How many s, p, d and f electrons does Am⁷²⁺ have?

Am⁷²⁺ (vanadium-like americium) has 23 electrons and a fixed nucleus, with H = Σᵢ(−½∇ᵢ² − 95/rᵢ) + W (continuum, nonrelativistic, atomic units), where W sums 1/rᵢⱼ over 253 pairs. Let n count the electrons with orbital angular momentum l. Bound ⟨n⟩ in an exact ground state, of energy E.

Bounds are rounded outwards (lower ones down, upper ones up). The gap and percentages come from the printed numbers.

The Hartree–Fock determinant [Ar] 3d⁵ ⁶S gives E ≤ −22127. So for any number t, a lower bound L on H + tn gives, in the ground state, t⟨n⟩ ≥ L − E ≥ L + 22127. Smearing the 23 electrons to Gaussians of width s lowers their repulsion, and their difference from a screening charge (charges q shaped like exp(−r²/a²)) has a positive Coulomb energy. Dropping that square gives Onsager's inequality W ≥ Σᵢu(rᵢ) − D, with u(r) = maxₛ[Σq erf(r/√(a² + s²))/r − 1/(√(2π)s)] and D = ΣΣqq′/√(π(a² + a′²)). That leaves independent electrons, whose lowest levels we add up. At t = 0, (q, a) = (1.9, 0.016), (7, 0.047), (14.1, 0.13) gives D ≤ 2454.77 (the unrounded sum of self-energies near 90.0, 416, 610 and cross terms near 302, 231, 806). At a few radii, with one term for each Gaussian and the smeared electron's self-energy last, adding the terms as rounded:

r | best s | u(r) | screened charge 95 − ru
0.01 | 0.011 | 101 + 161 + 122 − 36 = 348 | 91.5
0.02 | 0.014 | 78 + 153 + 121 − 28 = 324 | 88.5
0.05 | 0.023 | 37.6 + 115.3 + 115.0 − 17.3 = 250.6 | 82.5
0.1 | 0.040 | 19.0 + 68.5 + 98.9 − 10.0 = 176.4 | 77.4
0.2 | 0.077 | 9.5 + 34.9 + 66.2 − 5.2 = 105.4 | 73.9

Lower bounds on the filled levels of −½∇² − 95/r + u are 1s² −4180.03, 2s² −897.30, 2p⁶ −878.90, 3s² −356.18, 3p⁶ −348.04, 3d⁵ −333.78, so E ≥ −19897.56 − 2454.77 ≥ −22353. That gap, 226 or 1.0% of the upper bound's size, gets divided by t, so t can't be small, while a large t distorts the atom.

The term tn shifts every level of one l by t, so t > 0 bounds the count from below and t < 0 from above. Each time the screening is refitted and the levels are refilled. An l that the determinant leaves empty is only lowered. The table has the best t of a round series, and, if that gives information, a smaller and a larger one.

l | t | L | count
s | 200 | −21508 | ≥ 3.0
s | 500 | −20308 | ≥ 3.6
s | 1000 | −19176 | ≥ 2.9
s | −70 | −22773 | ≤ 9.3
s | −150 | −23260 | ≤ 7.6
s | −300 | −24660 | ≤ 8.5
p | 100 | −21579 | ≥ 5.4
p | 200 | −20921 | ≥ 6.0
p | 500 | −19121 | ≥ 6.0
p | −70 | −23193 | ≤ 15.3
p | −150 | −24154 | ≤ 13.6
p | −300 | −26860 | ≤ 15.8
d | 70 | −22003 | ≥ 1.7
d | 150 | −21610 | ≥ 3.4
d | 300 | −21596 | ≥ 1.7
d | −70 | −22979 | ≤ 12.2
d | −150 | −23779 | ≤ 11.1
d | −300 | −25656 | ≤ 11.8
f | −70 | −22353 | ≤ 3.3
f | −150 | −22353 | ≤ 1.6
f | −300 | −23952 | ≤ 6.1

With the s levels lowered by 150, (q, a) = (2.1, 0.017), (7.8, 0.051), (12.8, 0.15) gives D ≤ 2270.96 and, per electron, the lower bounds 1s² −4343.18, 2s² −1057.21, 2p⁶ −889.39, 3s² −511.56, 3p⁶ −353.85, 4s² −341.86, 3d³ −340.55, so H + tn ≥ −20988.71 − 2270.96 ≥ −23260. Compared with t = 0, the filling has 2 more in 4s, with 2 fewer in 3d. Hence the s count is ≤ (−23260 + 22127)/(−150) ≤ 7.6.

With the p levels lowered by 150, (q, a) = (1.9, 0.016), (7.6, 0.049), (13.4, 0.14) gives D ≤ 2366.66 and, per electron, the lower bounds 1s² −4186.74, 2p⁶ −1033.93, 2s² −901.98, 3p⁶ −500.68, 3s² −358.60, 3d⁵ −336.87, so H + tn ≥ −21786.65 − 2366.66 ≥ −24154. The filling is that of t = 0. Hence the p count is ≤ (−24154 + 22127)/(−150) ≤ 13.6.

With the f levels lowered by 150, (q, a) = (1.9, 0.016), (7, 0.047), (14.1, 0.13) gives D ≤ 2454.77 and, per electron, the lower bounds 1s² −4180.03, 2s² −897.30, 2p⁶ −878.90, 3s² −356.18, 3p⁶ −348.04, 3d⁵ −333.78, so H + tn ≥ −19897.56 − 2454.77 ≥ −22353. The filling is that of t = 0. Hence the f count is ≤ (−22353 + 22127)/(−150) ≤ 1.6.

Taking the best rows, and that each count lies between 0 and 23:

l | determinant | certified
s | 2 + 2 + 2 | 3.6 to 7.6
p | 6 + 6 | 6.0 to 13.6
d | 5 | 3.4 to 11.1
f | 0 | 0.0 to 1.6

The lower bounds account for 13.0 of the 23 electrons, or 57%. The table shows a positive mean count for s, p and d, and leaves that open for f.